Ground-state bootstrap of a soft mode with two components

On the whole of ℝ², with ħ = 1, H = ½(p_x² + p_y²) + V and
  V = −0.25(x² + y²) + 0.5(x² + y²)² − 0.25x²y² − xy.
Bound the ground energy E₀ on both sides.

Bounds, including derived ones, are rounded outwards (lower ones down, upper ones up). Widths, growth factors and percentages come from the printed numbers, and keep two significant digits.

Expanded, V = 0.5x⁴ + 0.75x²y² + 0.5y⁴ − 0.25x² − xy − 0.25y². The ground state is invariant under (x, y) → (−x, −y) and (x, y) → (y, x). The partial derivatives of V are
  V_x = 2x³ + 1.5xy² − 0.5x − y
  V_y = 1.5x²y + 2y³ − x − 0.5y
Stationarity, ⟨[H, O]⟩ = 0, gives
  O = xp_x: ⟨p_x²⟩ = 2⟨x⁴⟩ + 1.5⟨x²y²⟩ − 0.5⟨x²⟩ − ⟨xy⟩
So E₀ = ⟨ε⟩, with ε = 1.5x⁴ + 2.25x²y² + 1.5y⁴ − 0.5x² − 2xy − 0.5y².

Every state has ⟨O†O⟩ ≥ 0, and the ground state also has ⟨O†[H, O]⟩ ≥ 0, as O cannot lower its energy. For O = ∂_x + W, with a polynomial W, these are ⟨P⟩ ≥ 0 and ⟨N⟩ ≥ 0, where
  P = xV_x + W² − W_x, N = ½V_xx − 2WV_x + 0.5|∇W|², and likewise in the other variables.

From below:
  O = ∂_x + 1.1x − 0.5y: P₁ = 2x⁴ + 1.5x²y² + 0.71x² − 2.1xy + 0.25y² − 1.1
  O = ∂_y − 0.5x + 1.1y: P₂ = 1.5x²y² + 2y⁴ + 0.25x² − 2.1xy + 0.71y² − 1.1
  ε − 0.5P₁ − 0.5P₂ = 0.5x⁴ + 0.75x²y² + 0.5y⁴ − 0.98x² + 0.1xy − 0.98y² + 1.1
This equals 0.48 + Σ vᵀGv, where the positive pivots of G's Gaussian elimination show that it is a sum of squares:
  v = (y², x², 1), G = [0.5, 0.375, −0.516; 0.375, 0.5, −0.516; −0.516, −0.516, 0.62], pivots ≈ 0.50, 0.22, 0.011
  v = (y, x), G = [0.052, 0.05; 0.05, 0.052], pivots ≈ 0.052, 0.0039
Hence E₀ ≥ 0.48.

From above:
  O = ∂_x + 2.1x − 0.1y: N₃ = −8.4x⁴ + 0.4x³y − 6.3x²y² + 0.3xy³ + 5.1x² + 4.1xy + 0.55y² + 1.96
  O = ∂_y − 0.1x + 2.1y: N₄ = 0.3x³y − 6.3x²y² + 0.4xy³ − 8.4y⁴ + 0.55x² + 4.1xy + 5.1y² + 1.96
  −ε − 0.22N₃ − 0.22N₄ = 0.348x⁴ − 0.154x³y + 0.522x²y² − 0.154xy³ + 0.348y⁴ − 0.743x² + 0.196xy − 0.743y² − 0.8624
This equals −1.34 + vᵀGv:
  v = (y², xy, x², 1), G = [0.348, −0.077, 0.25, −0.3715; −0.077, 0.022, −0.077, 0.098; 0.25, −0.077, 0.348, −0.3715; −0.3715, 0.098, −0.3715, 0.4776], pivots ≈ 0.35, 0.0050, 0.074, 0.014
Hence E₀ ≤ 1.34.

Give weight 1 to x and y and weight 2 to each momentum. Both conditions, for all O up to a total weight, and stationarity, for products of two such O, form a semidefinite program in the moments. Its least and greatest ⟨H⟩ bound E₀, and its duals are checked exactly. The width between the bounds is relative to the zero-point energy, E₀ − min V ≈ 1.25.

constraints | free moments | lower | upper | width | seconds
⟨V⟩ with position moments only | 5 | −0.3215 | none | — | 0.03
weight 2, without ⟨O†[H, O]⟩ ≥ 0 | 5 | 0.57 | none | — | 0.03
weight 2 (8 operators) | 5 | 0.57 | 1.33 | 0.61 | 0.06
weight 3 (16 operators) | 10 | 0.9265 | 1.001 | 0.060 | 0.09
weight 4 (30 operators) | 16 | 0.931523 | 0.9329 | 0.0011 | 0.2
weight 5 (50 operators) | 25 | 0.93154834 | 0.9315519 | 2.8×10⁻⁶ | 0.3
weight 6 (80 operators) | 35 | 0.93154846 | 0.93154848 | 1.6×10⁻⁸ | 1

Trial states give E₀ ≤ 0.978 (Hartree product) and E₀ ≤ 0.93154848 (44 oscillator states a variable). The bootstrap's upper bound passes the first at weight 4.

With constraints left out at weight 4, each bound's distance from the opposite end of the best interval, [0.93154846, 0.93154848], grows by the factor in brackets:

restriction | lower | upper
momenta appear in no product | 0.920 (×450) | 1.29 (×270)
no product of two momenta | 0.93124 (×12) | 0.9331 (×1.1)
no O above weight 2 mixes variables | 0.920 (×450) | 0.978 (×34)
⟨O†[H, O]⟩ ≥ 0 only to weight 3, stationarity kept | 0.9265 (×200) | 1.001 (×51)
⟨O†O⟩ only to weight 3 | 0.9272 (×170) | 0.955 (×17)

The same constraints bound other means. The further columns are uncertified.

mean of | certified at weight 4 | a loose optimum at weight 2, without ⟨O†[H, O]⟩ ≥ 0 | Hartree product state
x² | [0.38200, 0.38297] | 0.55 | 0.36
xy | [0.0863, 0.0875] | 0.23 | 0 within 10⁻⁴
x⁴ | [0.3884, 0.3899] | 0.30 | 0.35
p_x² | [0.71365, 0.71455] | 0.55 | 0.71

O = x + y − 0.07x³ − 0.08x²y − 0.08xy² − 0.07y³ has zero mean, ⟨O[H, O]⟩ ≤ 0.7864 and ⟨O²⟩ ≥ 0.7492, so E₁ − E₀ ≤ 1.050 (diagonalization gives 1.043). A Gaussian with variances 0.35 and 0.35 gives E₀ ≤ 0.9987, above the best upper bound by 5.4% of the zero-point energy. The harmonic approximation min V + ½Σω, with min V ≈ −0.321 and ω ≈ 1.56, 1.73, gives 1.324, which is provably too high.